Exactly solvable pieces for the spin-3/2 Heisenberg model on the frustrated bilayer dice lattice, J = (1, 1/4, 1/4, 1/2)

Spins 3/2 sit on the infinite frustrated bilayer dice lattice. Its 2D cell has six sites (A1, A2, B1 to B4), and B1(−1,0) is B1 shifted by (−1,0) cells. Each cell's 27 bonds form four symmetry classes:
class 1, J₁ = 1: A1–B1, A1–B1(−1,0), A1–B1(−1,1), A1–B2, A1–B2(−1,0), A1–B2(0,−1), A2–B3, A2–B3(−1,0), A2–B3(0,−1), A2–B4, A2–B4(−1,0), A2–B4(−1,1) (in a layer, making separate nets)
class 2, J₂ = 1/4: B1–B4, B2–B3 (rungs, making dimers)
class 3, J₃ = 1/4: A1–A2 (rungs, making dimers)
class 4, J₄ = 1/2: A1–B3, A1–B3(−1,0), A1–B3(0,−1), A1–B4, A1–B4(−1,0), A1–B4(−1,1), A2–B1, A2–B1(−1,0), A2–B1(−1,1), A2–B2, A2–B2(−1,0), A2–B2(0,−1) (diagonals between the layers, making separate nets)
H = Σ J Sᵢ·Sⱼ counts each bond once, with ħ = 1. Bound the ground-state energy per site, e.

Decimal bounds are rounded outwards (lower ones down, upper ones up). Gaps and percentages come from the printed numbers.

Let cₖ be the mean of ⟨S·S⟩ over class k. The classes have 2, 1/3, 1/6 and 2 bonds per site, so e = 2c₁ + (1/12)c₂ + (1/24)c₃ + c₄. An operator inequality on a small piece, averaged over its symmetry copies, constrains c₁, c₂, c₃ and c₄ in any state. Minimizing e under such constraints gives a lower bound. A piece's sites are numbered as listed, and a sum of spins shares its letter with its quantum number.

Single bonds allow −15/4 ≤ c₁, c₂, c₃, c₄ ≤ 9/4, so e ≥ −375/32, with the optimum c = (−15/4, −15/4, −15/4, −15/4).

Stars.
(a) On the six-arm star {A1, B1, B2, B1(−1,0), B2(−1,0), B2(0,−1), B1(−1,1)}, K = S₂+…+S₇ and T = S₁+K give S₁·K = (1/2)T(T+1) − (1/2)K(K+1) − 15/8, with minimum −15 at (K, T) = (9, 15/2) (next −27/2 at (8, 13/2), then −12 at (7, 11/2)). Its six bonds of class 1 give 6c₁ ≥ −15, which the last optimum's −45/2 violates.
(b) On the seven-arm star {A1, A2, B1, B2, B1(−1,0), B2(−1,0), B2(0,−1), B1(−1,1)}, K = S₂+…+S₈ and T = S₁+K give S₁·K = (1/2)T(T+1) − (1/2)K(K+1) − 15/8, with minimum −69/4 at (K, T) = (21/2, 9) (next −63/4 at (19/2, 8), then −57/4 at (17/2, 7)). Its bonds 1–3, 1–4, 1–5, 1–6, 1–7, 1–8 (class 1) and 1–2 (class 3) give 6c₁ + c₃ ≥ −69/4, which the last optimum's −105/4 violates.
(c) The seven-arm star {B1, A1, A2, B4, A1(1,0), A2(1,0), A1(1,−1), A2(1,−1)} has the levels of (b). Its bonds 1–2, 1–5, 1–7 (class 1), 1–4 (class 2) and 1–3, 1–6, 1–8 (class 4) give 3c₁ + c₂ + 3c₄ ≥ −69/4, which the last optimum's −105/4 violates.
(d) On the twelve-arm star {A1, B1, B2, B3, B4, B1(−1,0), B2(−1,0), B2(0,−1), B3(−1,0), B3(0,−1), B4(−1,0), B1(−1,1), B4(−1,1)}, K = S₂+…+S₁₃ and T = S₁+K give S₁·K = (1/2)T(T+1) − (1/2)K(K+1) − 15/8, with minimum −57/2 at (K, T) = (18, 33/2) (next −27 at (17, 31/2), then −51/2 at (16, 29/2)). Its six class-1 and six class-4 bonds give 6c₁ + 6c₄ ≥ −57/2, which the last optimum's −45 violates.
By (a), (b), (c) and (d), e = (1/8)(6c₁) + (1/24)(6c₁ + c₃) + (1/12)(3c₁ + c₂ + 3c₄) + (1/8)(6c₁ + 6c₄) ≥ −15/8 − 23/32 − 23/16 − 57/16 = −243/32, now at c = (−5/2, −3, −9/4, −9/4).

Simplices.
(e) On the tetrahedron {A1, A2, B2, B3}, T = S₁+S₂+S₃+S₄ gives S₁·S₂ + S₁·S₃ + S₁·S₄ + S₂·S₃ + S₂·S₄ + S₃·S₄ = (1/2)T(T+1) − 15/2, with minimum −15/2 at T = 0 (next −13/2 at 1, then −9/2 at 2). Its bonds 1–3, 2–4 (class 1), 3–4 (class 2), 1–2 (class 3) and 1–4, 2–3 (class 4) give 2c₁ + c₂ + c₃ + 2c₄ ≥ −15/2, which the last optimum's −59/4 violates.
By c₃ ≤ 9/4, (a), (d) and (e), e = (1/24)(−c₃) + (1/6)(6c₁) + (5/36)(6c₁ + 6c₄) + (1/12)(2c₁ + c₂ + c₃ + 2c₄) ≥ −3/32 − 5/2 − 95/24 − 5/8 = −689/96, now at c = (−5/2, −1/4, 9/4, −9/4).

Complete multipartite pieces gain nothing, as c = (−5/2, −1/4, 9/4, −9/4) still satisfies all 9 inequalities kept for these pieces, which aren't listed here.

Pieces with weighted inner bonds.
(f) On the 8-site piece {B1, B4, A1, A2, A1(1,0), A2(1,0), A1(1,−1), A2(1,−1)}, K = S₁+S₂, L = S₃+S₄, M = S₅+S₆, N = S₇+S₈, P = L+M+N and T = K+P give K·P + S₇·S₈ + S₅·S₆ + S₃·S₄ + 2S₁·S₂ = (1/2)T(T+1) − (1/2)P(P+1) + (1/2)N(N+1) + (1/2)M(M+1) + (1/2)L(L+1) + (1/2)K(K+1) − 75/4, with minimum −75/4 at (K, L, M, N, P, T) = (0, 0, 0, 0, 0, 0), (3, 2, 2, 2, 6, 3), (3, 2, 2, 3, 7, 4), (3, 2, 3, 3, 8, 5) and (3, 3, 3, 3, 9, 6) (next −71/4), up to swapping like groups of sites. Its six class-1, one class-2, three class-3 and six class-4 bonds, counted with their weights, give 6c₁ + 2c₂ + 3c₃ + 6c₄ ≥ −75/4, which the last optimum's −89/4 violates.
(g) On the 8-site piece {B1, B4, A1, A2, A1(1,0), A2(1,0), A1(1,−1), A2(1,−1)}, K = S₁+S₂, L = S₃+…+S₈ and T = K+L give 3K·L + 10S₁·S₂ = (3/2)T(T+1) − (3/2)L(L+1) + (7/2)K(K+1) − 75/2, with minimum −135/2 at (K, L, T) = (2, 9, 7) and (3, 9, 6) (next −123/2 at (2, 8, 6)). Its six class-1, one class-2 and six class-4 bonds, counted with their weights, give 18c₁ + 10c₂ + 18c₄ ≥ −135/2, which the last optimum's −88 violates.
By (a), (d), (f) and (g), e = (1/6)(6c₁) + (49/360)(6c₁ + 6c₄) + (1/72)(6c₁ + 2c₂ + 3c₃ + 6c₄) + (1/180)(18c₁ + 10c₂ + 18c₄) ≥ −5/2 − 931/240 − 25/96 − 3/8 = −3367/480, now at c = (−5/2, 9/5, 41/20, −9/4).

Trial states give upper bounds.
Put B1, B2, B3 and B4 down and A1 and A2 up in every cell. Then 12 of 12, 0 of 2, 0 of 1 and 12 of 12 bonds are antiparallel, so c = (−9/4, 9/4, 9/4, −9/4) and e ≤ −207/32 = −6.46875.
On each antiparallel bond, with i up and j down, now apply exp(−2iθ SˣᵢSʸⱼ), and write s = sin θ, u = cos θ. These gates commute, and a partner of spin S shortens a site's mean spin by u^(2S). Summing 2S over a site's partners gives m = 36 (A1, A2) and 18 (B1, B2, B3, B4). With g = uᵐ⁻¹, a gated bond's ⟨S·S⟩ is multiplied by gᵢgⱼ + s(gᵢ + gⱼ), and any other's by u^(2S) for each partner that its ends don't share:
  c₁ = −(9/4)u⁵² − (9/4)su¹⁷ − (9/4)su³⁵
  c₂ = 9/4
  c₃ = 9/4
  c₄ = −(9/4)u⁵² − (9/4)su¹⁷ − (9/4)su³⁵
At s = 0.04, c ≈ (−2.33454, 2.25, 2.25, −2.33454) and e ≤ −6.7223.

Each row keeps the pieces above it, except in the last column. Gaps run from the exact fractions above to the −6.7223 of the gated state, relative to its magnitude.
pieces added | inequalities kept for these pieces (the strongest for each left side) | e ≥ | gap | e ≥ from these and single bonds
single bonds | 8 | −11.7188 | 74% | −11.7188
stars | 25 | −7.5938 | 13% | −7.5938
simplices | 3 | −7.1771 | 6.8% | −9.4688
complete multipartite pieces | 9 | −7.1771 | 6.8% | −8.1563
pieces with weighted inner bonds | 582 | −7.0146 | 4.3% | −7.3021
The last column also rests on:
  2c₁ + c₂ + c₃ ≥ −12, from equal weights on the square {A1, B3, A2, B2} (opposite corners first)
  4c₁ ≥ −12, from equal weights on the square {A1, A1(1,0), B1, B2} (opposite corners first)
  12c₁ + 12c₄ ≥ −57, from equal weights on the complete bipartite graph of 2 + 12 sites {A1, A2, B1, B2, B3, B4, B1(−1,0), B2(−1,0), B2(0,−1), B3(−1,0), B3(0,−1), B4(−1,0), B1(−1,1), B4(−1,1)}
  42c₁ + 7c₃ + 6c₄ ≥ −429/4, from weights 7 (1–2, 1–3, 1–4, 1–5, 1–6, 1–7, 1–8) and 1 (2–3, 2–4, 2–5, 2–6, 2–7, 2–8) on the 8-site piece {A1, A2, B1, B2, B1(−1,0), B2(−1,0), B2(0,−1), B1(−1,1)}
  for simplices, e = c₁ + (5/12)(−c₂) + (11/24)(−c₃) + (1/2)(2c₁ + c₂ + c₃ + 2c₄) ≥ −15/4 − 15/16 − 33/32 − 15/4 = −303/32
  for complete multipartite pieces, e = (1/24)c₂ + (1/24)(2c₁ + c₂ + c₃) + (11/48)(4c₁) + (1/12)(12c₁ + 12c₄) ≥ −5/32 − 1/2 − 11/4 − 19/4 = −261/32
  for pieces with weighted inner bonds, e = (7/36)(−c₂) + (41/72)(−c₃) + (5/36)(6c₁ + 2c₂ + 3c₃ + 6c₄) + (1/36)(42c₁ + 7c₃ + 6c₄) ≥ −7/16 − 41/32 − 125/48 − 143/48 = −701/96
Of the inequalities kept in all rows together, 608 aren't printed above, as no bound in the table needs them.

So −7.0146 ≤ e ≤ −6.7223. The gated state leaves slack 0.9928 in (a), 0.4855 in (d), 1.9855 in (f) and 5.9566 in (g). Multiplied by 1/6, 49/360, 1/72 and 1/180, that is 57%, 23%, 9% and 11% of the gap of 0.2923. With e ≤ −6.7223, single bonds and the lettered inequalities force −2.500 ≤ c₁ ≤ −2.207; c₂ ≥ 1.155; c₃ ≥ 1.166; −2.543 ≤ c₄ ≤ −1.892.

Varying J₃ alone needs no new inequality. The bound is then a broken line:
J₃ | optimal c | e ≥
0 to 3/4 | (−5/2, 9/5, 41/20, −9/4) | −71/10 + (41/120)J₃
3/4 to 2 | (−5/2, 9/4, 7/4, −9/4) | −113/16 + (7/24)J₃